Sum-rule bounds on the π polarizability of the phenoxyl radical

The phenoxyl radical, C₆H₅O, is the planar ring C(O)–CH–CH–CH–CH–CH, numbered 1 to 6 in that order, with O7 on C1. The ring atoms lie on a circle in the yz plane, with z pointing from its centre to C1 and numbers increasing from +z towards +y, and outside bonds are radial. Its bonds, and their symmetric copies, are C1–C2 = 1.45, C2–C3 = 1.38, C3–C4 = 1.41, C1–O7 = 1.25 and C–H = 1.09 Å. Ĥ is the Coulomb Hamiltonian of 7 π electrons (42 more are frozen) in 7 orbitals: π₁² π₂² π₃² π₄¹ of Hartree–Fock (ROHF) in cc-pVDZ, and the 3 virtual π combinations closest to the STO-3G space. Its rounded integrals define a finite-basis problem, not the continuum one. Energies are in Eh, with totals counted from E(ROHF) = −304.957 Eh. The spin-averaged Fock levels are π₁ −0.541 (31% on C1), π₂ −0.428 (35% on C4), π₃ −0.359 (26% each on C3 and C5), π₄ −0.171 (62% on O7), π₅ 0.233 (26% each on C2 and C6), π₆ 0.247 (35% on C4) and π₇ 0.450 (19% on C1). Percentages are uncertified weights of orbitals on atoms and, below, of vectors in excitations i → a of the ROHF determinant (only the largest are listed).

ψ is the lowest of 404 ²B₁ states (in C₂v). An excited state n, at ω above it, has strength s = |⟨n|Z|ψ⟩|², where Z sums the electrons' coordinates. Bound α_zz = 2Σs/ω, and likewise α_yy, in atomic units, from the sums m_k = Σsωᵏ, which are expectation values in ψ, and a sharp floor under ω. Bounds are rounded outwards. Widths are taken from the printed bounds; other table entries, intermediate steps and diagnostics use unrounded values.

Z takes ψ into 403 excited ²B₁ states, as 35% π₂ → π₄, 26% π₃ → π₅ and 18% π₄ → π₆. The lowest (48% π₂ → π₄) has ω ≥ Δ = 0.141. Both ψ and Δ come from an untimed diagonalization, and are then verified. The sums are m₀ = 6.69722, m₁ = 2.53191, m₂ = 1.03946 and m₃ = 0.466160. Putting every ω at Δ gives Unsöld's α_zz ≤ 2m₀/Δ = 13.394/0.141 ≈ 95.0. The mean is a₁ = m₁/m₀ = 0.37805, so by convexity α_zz ≥ 13.394/0.37805 ≈ 35.4. With the variance b₁² = m₂/m₀ − a₁² ≈ 0.01228, the worst case is a 2×2 matrix with elements a₁, b₁ and a* that has one level at Δ. That needs a* = 0.141 + 0.01228/(0.37805 − 0.141) ≈ 0.1928, so α_zz ≤ 13.394/(0.37805 − 0.01228/0.1928) ≈ 42.7. From m₃ the true element is a₂ ≈ 0.5117, and 13.394/(0.37805 − 0.01228/0.5117) ≈ 37.8 is a lower bound again. In general the sums through m_2k fix k Lanczos steps, and α_zz = 2m₀/(a₁ − b₁²/(a₂ − b₂²/…)). As the derivatives of 1/ω alternate in sign, this is too low when cut off after a_k (Gauss), and too high when closed by the a* that puts a pole at Δ (Radau):
k | a_k | b_k | a* | α_zz ≥ | ≤ | width/middle
1 | 0.3781 | 0.1108 | 0.1928 | 35.4 | 42.7 | 19%
2 | 0.5117 | 0.3161 | 0.4544 | 37.8 | 39.9 | 5.4%
3 | 0.7400 | 0.3710 | 0.6231 | 38.77 | 39.45 | 1.7%
4 | 0.9603 | 0.4569 | 0.7599 | 39.12 | 39.35 | 0.59%
5 | 1.097 | 0.5581 | 1.065 | 39.252 | 39.327 | 0.19%
6 | 1.441 | 0.6843 | 1.383 | 39.300 | 39.323 | 0.059%
7 | 1.943 | 0.8530 | 1.441 | 39.3143 | 39.3217 | 0.019%

The 7 steps take 3 ms. At k = 2, Gauss puts the rounded strengths 5.078 at 0.315 and 1.619 at 0.574, and Radau 0.655 at 0.141, 5.808 at 0.387 and 0.234 at 0.816. The uncertified spectrum's main lines are 1.07 at 0.298 (36% π₃ → π₅), 1.57 at 0.330 (30% π₄ → π₆) and 1.59 at 0.425 (40% π₃ → π₅). Radau's pole at Δ gives 23% of its bound, and the real level 16% of α_zz. The upper side has 27% of the unrounded slack. The oscillator strengths sum to 2m₁ = 5.06, against 7 active electrons.

Y takes ψ into 380 excited ²A₂ states, as 44% π₃ → π₆, 27% π₂ → π₅ and 11% π₄ → π₅. The lowest (58% π₃ → π₄) has ω ≥ Δ = 0.119. Here m₀ = 3.522, so α_yy ≤ 7.044/0.119 ≈ 59.2, and then:
k | a_k | b_k | a* | α_yy ≥ | ≤ | width/middle
1 | 0.4313 | 0.1028 | 0.1528 | 16.3 | 19.5 | 18%
2 | 0.5269 | 0.3472 | 0.4411 | 17.12 | 18.08 | 5.5%
3 | 0.8245 | 0.3805 | 0.4966 | 17.45 | 17.79 | 1.9%
4 | 1.068 | 0.5447 | 0.6384 | 17.55 | 17.69 | 0.79%
5 | 1.005 | 0.5907 | 1.070 | 17.610 | 17.668 | 0.33%
6 | 1.418 | 0.6220 | 1.229 | 17.644 | 17.664 | 0.11%

By each table's last row, the difference α_zz − α_yy lies in [21.6503, 21.6777], and its sign is settled at k = 1. At a frequency ν < 0.141, 2/ω becomes 1/(ω − ν) + 1/(ω + ν). At k = 7, the ν² coefficient of α_zz lies in [564.3, 568.6], and α_zz(ν) in:
ν | k = 1 | k = 2 | k = 7
0.042 | [35.8, 44.6] | [38.4, 41.2] | [40.368, 40.386]
0.085 | [37.3, 53.4] | [40.4, 46.7] | [44.72, 44.85]
0.13 | [40.1, 141.8] | [44.7, 96.4] | [72.3, 79.7]